The N7–C8 π bond order in hypoxanthine from energy bounds alone

Hypoxanthine, C₅H₄N₄O, has the SMILES O=c1[nH]cnc2[nH]cnc12, whose order numbers its heavy atoms. It is held planar, with these (y, z) in Å: O1 (2.23, −1.77), C2 (1.15, −1.22), N3 (−0.06, −2.01), C4 (−1.34, −1.53), N5 (−1.66, −0.27), C6 (−0.56, 0.54), N7 (−0.56, 1.91), C8 (0.76, 2.31), N9 (1.60, 1.30), C10 (0.79, 0.18). Hydrogens lie on the outer bisectors, with N–H = 1.01 Å and C–H = 1.09 Å. Ĥ is the Coulomb Hamiltonian of 10 of its 12 valence π electrons (60 electrons in all are frozen) in 8 orbitals: π₂² π₃² π₄² π₅² π₆² of Hartree–Fock (RHF) in 6-31G, and the lowest 3 of the 4 virtual π combinations closest to the STO-3G space. Its rounded integrals define a finite-basis problem, not the continuum one. Energies are in mEh, with totals counted from E(RHF) = −484.106 Eh. The Fock levels are π₂ −599 (26% on N3), π₃ −535 (28% on O1), π₄ −438 (29% on N3), π₅ −419 (39% on N7), π₆ −322 (22% on C10), π₇ 163 (37% on C4), π₈ 194 (35% on C2) and π₉ 267 (33% on C8). Percentages are uncertified weights of orbitals on atoms and, below, of vectors in excitations i → a of the RHF determinant (only the largest are listed).

ψ is the lowest of 1176 ¹A′ states (in Cs), and A is the N7–C8 π bond order, ½(u†v + v†u) summed over spin, for their atomic p_x orbitals u and v. Operators are projected on these states. Atomic orbitals are the valence STO-3G functions, projected on all valence π orbitals, inactive ones included, and Löwdin-orthogonalized. Enclose ⟨A⟩ in ψ from the concavity of the lowest energy of Ĥ + λA, using a sharp floor under the second level and these trial states, found anew at each λ in fixed orbitals: configuration interaction truncated by excitation rank. Bounds are rounded outwards. Widths are taken from the printed bounds; other table entries, intermediate steps and diagnostics use unrounded values.

As exceptions, the worked example's bounds on ⟨A⟩, its δ, each λ* and ratios quoted in the text come from the printed numbers. The Ritz bound U is rounded up, and Temple's L down.

Shell by shell, RHF gives 0.2100 (frozen electrons) + 2×0.1684 (π₂) − 2×0.0007 (π₃) − 2×0.0286 (π₄) + 2×0.0116 (π₅) − 2×0.0103 (π₆) ≈ 0.491. A's spectrum lies between A₋ = −0.78 and A₊ = 0.98. With ψ as a trial state, the lowest ¹A′ level of Ĥ + λ(A − 0.49) obeys E₀(λ) ≤ E₀(0) + λ(⟨A⟩ − 0.49). So ⟨A⟩ is enclosed by a Ritz bound U ≥ E₀(0) and Temple's L = E − σ²/(β − E) ≤ E₀(±λ), where E and σ are a trial state's mean energy and spread. β is the second level (at λ = 0, 73% π₆ → π₇) rounded down, and is proved by an untimed Cholesky factorization after lifting the lowest state. λ is in mEh.

CISDT (466 functions) has U = −57.2. At λ = 200, L = −74.02 − 61.168²/(167 + 74.02) ≈ −89.6, so ⟨A⟩ ≥ 0.49 + (−89.6 + 57.2)/200 ≈ 0.32. At λ = −200, L = −66.99 − 55.902²/(211 + 66.99) ≈ −78.3, so ⟨A⟩ ≤ 0.49 + (−57.2 + 78.3)/200 ≈ 0.60.
λ | E | σ | β | L | ⟨A⟩
−1000 | −278.3 | 70.2 | −25 | −297.8 | ≤ 0.74
−500 | −120.9 | 52.3 | 154 | −130.9 | ≤ 0.64
−200 | −67.0 | 55.9 | 211 | −78.3 | ≤ 0.60
−100 | −59.1 | 58.1 | 216 | −71.4 | ≤ 0.64
−50 | −57.4 | 59.0 | 216 | −70.2 | ≤ 0.75
0 | −57.2 | 59.8 | 213 | −70.5 | –
50 | −58.7 | 60.3 | 207 | −72.5 | ≥ 0.18
100 | −61.9 | 60.7 | 198 | −76.2 | ≥ 0.30
200 | −74.0 | 61.2 | 167 | −89.6 | ≥ 0.32
500 | −165.2 | 73.1 | −23 | −202.8 | ≥ 0.19
1000 | −543.7 | 146 | −492 | −953.4 | ≥ −0.41

Summed over excited states, the uncertified curvature −E₀″(0) is χ = 2×0.106²/273 (73% π₆ → π₇) + 2×0.154²/371 (25% π₅ → π₇) + 2×0.117²/379 (27% π₅ → π₇) + 2×0.122²/470 (44% π₄ → π₉) + … ≈ 0.000656. If the uncertainty δ = U − L(0) = 13.3 and χ stayed constant, ±λ would give a width of 2δ/λ + χλ, which is least, 0.26, at λ* = √(26.6/0.000656) ≈ 200. Of the actual 0.28, rounding aside, about 50% comes from curvature, 42% from the errors of L and the rest from the error of U.

For each trial space, trying round λ in a range set by λ*, the excitation gap and A's spread, and with the width in units of 0.0153, the distance from RHF's 0.4908 to the uncertified true 0.4755:
trial | dimension | ms each | δ | λ* | best λ tried | lower | upper | width
RHF | 1 | <0.1 | 240 | 860 | 200, −500 | A₋ | A₊ | 120
CISD | 136 | 0.8 | 16 | 220 | ±200 | 0.28 | 0.64 | 24
CISDT | 466 | 8 | 13 | 200 | ±200 | 0.32 | 0.60 | 18
CISDTQ | 901 | 57 | 0.34 | 32 | ±50 | 0.451 | 0.499 | 3.1
CISDTQ5 | 1126 | 120 | 0.16 | 22 | ±20 | 0.460 | 0.491 | 2.0

From CISDT to CISDTQ5, δ shrinks 81-fold and the width 9.0-fold. Of the uncertified shift, −0.0153, changes of occupation (chiefly π₄ −0.028, π₆ −0.052, π₇ +0.047, π₈ +0.048 and π₉ +0.048) supply −0.0133. The other −0.0020 is off-diagonal, A_pq times the density matrix, with its largest terms from π₆–π₇ (2×0.0643×0.0251 ≈ 0.0032), π₅–π₉ (2×0.177×(−0.00727) ≈ −0.0026) and π₆–π₉ (2×0.0777×(−0.0159) ≈ −0.0025).